Which excitation classes a density-matrix bound needs: tetrafluorohydrazine (N₂F₄), (6e, 6o)

The model geometry is C2, with these bond lengths in Å: N1–F1, N2–F3 1.42; N1–F2, N2–F4 1.36; N1–N2 1.30. Angles: F1–N1–N2 118°, F2–N1–N2 110°. Dihedrals: F1–N1–N2–F3 −41°, F2–N1–N2–F3 77°. H is the Coulomb Hamiltonian of 6 electrons in the 6 natural orbitals of a ¹A CASSCF/cc-pVDZ solution, with 22 inner orbitals (11 a, 11 b) kept full. This finite model is defined by its integrals in double precision, and its lower bounds say nothing about the continuum.

Orbitals (C2 labels; main atomic weights):
1 (a): σ(N1–N2); N 2p 86%, N 2s 9%
2 (b): σ(N1–F2, N2–F4); F2/F4 2p 55%, N 2p 37%
3 (a): σ(N1–F2, N2–F4); F2/F4 2p 67%, N 2p 30%
4 (b): σ*(N1–F2, N2–F4); F2/F4 2p 40%, N 2p 29%
5 (a): σ*(N1–F2, N2–F4); N 2p 50%, F2/F4 2p 29%
6 (b): σ*(N1–N2); N 2p 67%, N 2s 21%

The determinant Φ with occupations |222000⟩ lies at −506.2998 hartree. E is H's lowest singlet eigenvalue, in millihartree (mEh) from there, and −E will be called the correlation energy. If operators are sorted by whether each index is filled or empty in Φ, which classes tighten the lower bound?

Energy bounds are rounded outwards (lower ones down, upper ones up). The gaps and percentages that follow come from the printed numbers.

⟨H⟩ is linear in the one- and two-electron density matrices (the moments), so its minimum under conditions that every state obeys is a lower bound, here certified in interval arithmetic. The minimizing moments are called the optimum. With annihilators a, occupations n = a†a and their total N, ⟨B†B⟩ ≥ 0 for any linear combination B of monomials aa (D), a†a† (Q) or a†a (G). For aaa (T1) or a†aa (T2), the three-electron terms cancel in ⟨B†B + BB†⟩ ≥ 0. The moments are spin-invariant, and obey the sum rules ⟨X(N − 6)⟩ = ⟨XS_z⟩ = 0 for X = 1 or a†a.

Full CI (92 ¹A functions) gives a state Ψ with the leading weights |222000⟩ 0.946, |211110⟩ 0.020, |220200⟩ 0.0079, |022002⟩ 0.0075, |202200⟩ 0.0055, |220020⟩ 0.0045 and occupations 1.978, 1.959, 1.952, 0.051, 0.039, 0.021. Ψ proves E ≤ −102.4306 and is numerically exact, so a lower bound's gap to that is its own slack. DQG gives E ≥ −107.33 in 0.06 s, a gap of 4.8994 mEh, or 4.8% of the correlation energy.

Write o for an annihilator on the filled orbitals 1, 2 and 3, and v for one on the empty 4, 5 and 6. The column Φ has ⟨B†B⟩, or ⟨B†B + BB†⟩, in Φ for a monomial B on distinct spin orbitals. Moments are uncertified. Barring one class of monomials from the B of DQG gives:
class | monomials | Φ | E ≥ without it | factor on the gap
oo (D) | C(6,2) = 15 | 1 | −109.40 | ×1.42
ov (D) | 6×6 = 36 | 0 | −107.96 | ×1.13
vv (D) | C(6,2) = 15 | 0 | −109.45 | ×1.43
o†o† (Q) | C(6,2) = 15 | 0 | −108.65 | ×1.27
o†v† (Q) | 6×6 = 36 | 0 | −107.53 | ×1.04
v†v† (Q) | C(6,2) = 15 | 1 | −108.65 | ×1.27
o†o (G) | 6×6 = 36 | 0 | −151.3 | ×9.97
o†v (G) | 6×6 = 36 | 0 | −238.5 | ×27.8
v†o (G) | 6×6 = 36 | 1 | −235.8 | ×27.2
v†v (G) | 6×6 = 36 | 0 | −155.7 | ×10.9

Without vv, the optimum violates D, for example on orbitals 1 [σ(N1–N2)], 4 [σ*(N1–F2, N2–F4)] and 6 [σ*(N1–N2)]. Take B₁ = a₁↓a₁↑, B₂ = a₄↓a₄↑ and B₃ = a₆↓a₆↑.
rounded mean of | Ψ | optimum
B₁†B₁ = n₁↑n₁↓ | 0.987 | 0.986
B₂†B₂ = n₄↑n₄↓ | 0.014 | 0.016
B₃†B₃ = n₆↑n₆↓ | 0.008 | 0.009
B₁†B₂ = a†₁↑a†₁↓a₄↓a₄↑ | −0.015 | −0.037
B₁†B₃ = a†₁↑a†₁↓a₆↓a₆↑ | −0.088 | −0.096
B₂†B₃ = a†₄↑a†₄↓a₆↓a₆↑ | 0.002 | −0.008
For B = B₁ + 3B₂ + 6B₃, the last column gives ⟨B†B⟩ = 0.986 + 9×0.016 + 36×0.009 − 6×0.037 − 12×0.096 − 36×0.008 = −0.208, against 0.327 in Ψ.

Without o†o†, the optimum violates Q, for example on orbitals 1 [σ(N1–N2)], 3 [σ(N1–F2, N2–F4)] and 4 [σ*(N1–F2, N2–F4)]. Take B₁ = a†₄↑a†₄↓, B₂ = a†₃↑a†₃↓ and B₃ = a†₁↑a†₁↓.
rounded mean of | Ψ | optimum
B₁†B₁ = (1−n₄↑)(1−n₄↓) = 1 − n₄↑ − n₄↓ + n₄↑n₄↓ | 0.9636 | 0.9660
B₂†B₂ = (1−n₃↑)(1−n₃↓) = 1 − n₃↑ − n₃↓ + n₃↑n₃↓ | 0.0133 | 0.0181
B₃†B₃ = (1−n₁↑)(1−n₁↓) = 1 − n₁↑ − n₁↓ + n₁↑n₁↓ | 0.0093 | 0.0104
B₁†B₂ = a₄↓a₄↑a†₃↑a†₃↓ = a†₃↑a†₃↓a₄↓a₄↑ | −0.0883 | −0.1017
B₁†B₃ = a₄↓a₄↑a†₁↑a†₁↓ = a†₁↑a†₁↓a₄↓a₄↑ | −0.0154 | −0.0491
B₂†B₃ = a₃↓a₃↑a†₁↑a†₁↓ = a†₁↑a†₁↓a₃↓a₃↑ | 0.0015 | −0.0061
For B = B₁ + 5B₂ + 5B₃, the last column gives ⟨B†B⟩ = 0.9660 + 25×0.0181 + 25×0.0104 − 10×0.1017 − 10×0.0491 − 50×0.0061 = −0.1345, against 0.5666 in Ψ.

Without o†v, the optimum violates G, for example on orbitals 2, 3 [σ(N1–F2, N2–F4)] and 4, 5 [σ*(N1–F2, N2–F4)]. Take B₁ = a†₅↑a₃↑, B₂ = a†₅↓a₃↓ and B₃ = a†₂↑a₄↑.
rounded mean of | Ψ | optimum
B₁†B₁ = n₃↑(1−n₅↑) = n₃↑ − n₃↑n₅↑ | 0.967 | 0.951
B₂†B₂ = n₃↓(1−n₅↓) = n₃↓ − n₃↓n₅↓ | 0.967 | 0.951
B₃†B₃ = (1−n₂↑)n₄↑ = n₄↑ − n₂↑n₄↑ | 0.012 | 0.048
B₁†B₂ = a†₃↑a₅↑a†₅↓a₃↓ = −a†₃↑a†₅↓a₅↑a₃↓ | 0.001 | 0.000
B₁†B₃ = a†₃↑a₅↑a†₂↑a₄↑ = a†₂↑a†₃↑a₅↑a₄↑ | 0.007 | 0.208
B₂†B₃ = a†₃↓a₅↓a†₂↑a₄↑ = a†₂↑a†₃↓a₅↓a₄↑ | 0.074 | 0.209
For B = B₁ + B₂ − 4B₃, the last column gives ⟨B†B⟩ = 0.951 + 0.951 + 16×0.048 + 2×0.000 − 8×0.208 − 8×0.209 = −0.666, against 1.480 in Ψ.

Now add one three-index class to DQG. An eigenvalue is the least value of a condition's mean square over B with coefficients of norm 1, here at the DQG optimum (– if above −10⁻⁵).
class | monomials | Φ | eigenvalue | E ≥ | gap closed
ooo (T1) | C(6,3) = 20 | 1 | – | −107.33 | 0%
oov (T1) | C(6,2)×6 = 90 | 0 | −0.0031 | −104.68 | 54%
ovv (T1) | 6×C(6,2) = 90 | 0 | −0.0029 | −105.14 | 45%
vvv (T1) | C(6,3) = 20 | 1 | – | −107.33 | 0%
o†oo (T2) | 6×C(6,2) = 90 | 0 | −0.0013 | −107.29 | 0.8%
o†ov (T2) | 6×6×6 = 216 | 0 | −0.0038 | −104.87 | 50%
o†vv (T2) | 6×C(6,2) = 90 | 1 | – | −107.33 | 0%
v†oo (T2) | 6×C(6,2) = 90 | 1 | – | −107.33 | 0%
v†ov (T2) | 6×6×6 = 216 | 0 | −0.0032 | −105.36 | 40%
v†vv (T2) | 6×C(6,2) = 90 | 0 | −0.0014 | −107.24 | 1.8%

Within oov, the DQG optimum violates T1, for example on orbitals 2, 3 [σ(N1–F2, N2–F4)] and 5 [σ*(N1–F2, N2–F4)]. For B = a₅↑a₃↑a₂↑ (braces are anticommutators), {B†, B} = n₂↑n₃↑n₅↑ + (1−n₂↑)(1−n₃↑)(1−n₅↑) = 1 − n₂↑ − n₃↑ − n₅↑ + n₂↑n₃↑ + n₂↑n₅↑ + n₃↑n₅↑ has the mean 0.0001 in Ψ, but −0.0009 in that optimum. Alone, this inequality gives E ≥ −107.26, closing 1.4% of the gap.

Two classes in the same B also bring their cross terms. The best six of the 21 pairs within T1 or T2:
pair | their separate shares | E ≥ | gap closed
ovv with ooo | 45% and 0% | −104.096 | 66%
oov with vvv | 54% and 0% | −104.114 | 66%
oov with ovv | 54% and 45% | −104.165 | 65%
o†oo with v†ov | 0.8% and 40% | −104.279 | 62%
o†ov with v†oo | 50% and 0% | −104.286 | 62%
o†ov with v†ov | 50% and 40% | −104.296 | 62%

Across ovv and ooo, the DQG optimum violates T1, for example on orbitals 1 [σ(N1–N2)], 3 [σ(N1–F2, N2–F4)], 4 [σ*(N1–F2, N2–F4)] and 6 [σ*(N1–N2)]. Take B₁ = a₃↓a₃↑a₁↑, B₂ = a₄↓a₄↑a₁↑ and B₃ = a₆↓a₆↑a₁↑.
rounded mean of | Ψ | DQG
{B₁†, B₁} = n₁↑n₃↑n₃↓ + (1−n₁↑)(1−n₃↑)(1−n₃↓) = 1 − n₁↑ − n₃↑ − n₃↓ + n₁↑n₃↑ + n₁↑n₃↓ + n₃↑n₃↓ | 0.9557 | 0.9598
{B₂†, B₂} = n₁↑n₄↑n₄↓ + (1−n₁↑)(1−n₄↑)(1−n₄↓) | 0.0226 | 0.0240
{B₃†, B₃} = n₁↑n₆↑n₆↓ + (1−n₁↑)(1−n₆↑)(1−n₆↓) | 0.0005 | 0.0003
{B₁†, B₂} = [n₁↑ + (1−n₁↑)]a†₃↑a†₃↓a₄↓a₄↑ = a†₃↑a†₃↓a₄↓a₄↑ | −0.0883 | −0.1016
{B₁†, B₃} = [n₁↑ + (1−n₁↑)]a†₃↑a†₃↓a₆↓a₆↑ = a†₃↑a†₃↓a₆↓a₆↑ | −0.0044 | 0.0141
{B₂†, B₃} = [n₁↑ + (1−n₁↑)]a†₄↑a†₄↓a₆↓a₆↑ = a†₄↑a†₄↓a₆↓a₆↑ | 0.0020 | 0.0029
For B = B₁ + 5B₂ − 15B₃, the last column gives ⟨B†B + BB†⟩ = 0.9598 + 25×0.0240 + 225×0.0003 − 10×0.1016 − 30×0.0141 − 150×0.0029 = −0.2467, against 0.5822 in Ψ. Alone, this 3×3 block gives E ≥ −107.26, closing 1.4% of the gap.

Across oov and vvv, the DQG optimum violates T1, for example on orbitals 1 [σ(N1–N2)], 4 [σ*(N1–F2, N2–F4)] and 6 [σ*(N1–N2)]. Take B₁ = a₆↑a₄↓a₄↑, B₂ = a₄↑a₁↓a₁↑ and B₃ = a₆↑a₁↓a₁↑.
rounded mean of | Ψ | DQG
{B₁†, B₁} = n₄↑n₄↓n₆↑ + (1−n₄↑)(1−n₄↓)(1−n₆↑) = 1 − n₄↑ − n₄↓ − n₆↑ + n₄↑n₄↓ + n₄↑n₆↑ + n₄↓n₆↑ | 0.9547 | 0.9574
{B₂†, B₂} = n₁↑n₁↓n₄↑ + (1−n₁↑)(1−n₁↓)(1−n₄↑) | 0.0320 | 0.0305
{B₃†, B₃} = n₁↑n₁↓n₆↑ + (1−n₁↑)(1−n₁↓)(1−n₆↑) | 0.0012 | 0.0010
{B₁†, B₂} = [n₄↑ + (1−n₄↑)]a†₄↓a†₆↑a₁↓a₁↑ = a†₄↓a†₆↑a₁↓a₁↑ | −0.0238 | −0.0191
{B₁†, B₃} = [n₆↑ + (1−n₆↑)]a†₄↑a†₄↓a₁↓a₁↑ = a†₄↑a†₄↓a₁↓a₁↑ | −0.0154 | −0.0342
{B₂†, B₃} = [n₁↑n₁↓ − (1−n₁↑)(1−n₁↓)]a†₄↑a₆↑ = −(1 − n₁↑ − n₁↓)a†₄↑a₆↑ | 0.0050 | 0.0051
For B = B₁ − 3B₂ + 20B₃, the last column gives ⟨B†B + BB†⟩ = 0.9574 + 9×0.0305 + 400×0.0010 + 6×0.0191 − 40×0.0342 − 120×0.0051 = −0.2335, against 0.6495 in Ψ. Alone, this 3×3 block gives E ≥ −107.22, closing 2.2% of the gap.

From the best pair, classes are added according to the eigenvalue that they expose at the last optimum.
added | eigenvalue | spin-adapted operators | E ≥ | gap over −E | DQG gap closed | seconds
ovv, ooo | −0.0036 | 45 | −104.096 | 1.6% | 66% | 0.08
oov | −0.0018 | 81 | −103.409 | 0.96% | 80% | 0.1
vvv | −0.00019 | 90 | −103.273 | 0.82% | 83% | 0.1
o†vv, v†ov | −0.00025 | 207 | −103.190 | 0.74% | 85% | 0.2
o†oo | −0.00045 | 243 | −103.056 | 0.61% | 87% | 0.2
o†ov | −0.00045 | 324 | −102.869 | 0.43% | 91% | 0.4
v†vv | −0.00012 | 360 | −102.634 | 0.20% | 96% | 0.5
v†oo | −0.00006 | 396 | −102.5228 | 0.090% | 98% | 0.6

With 11% of the operators, ovv and ooo bring 67% of what all of T1 and T2 bring.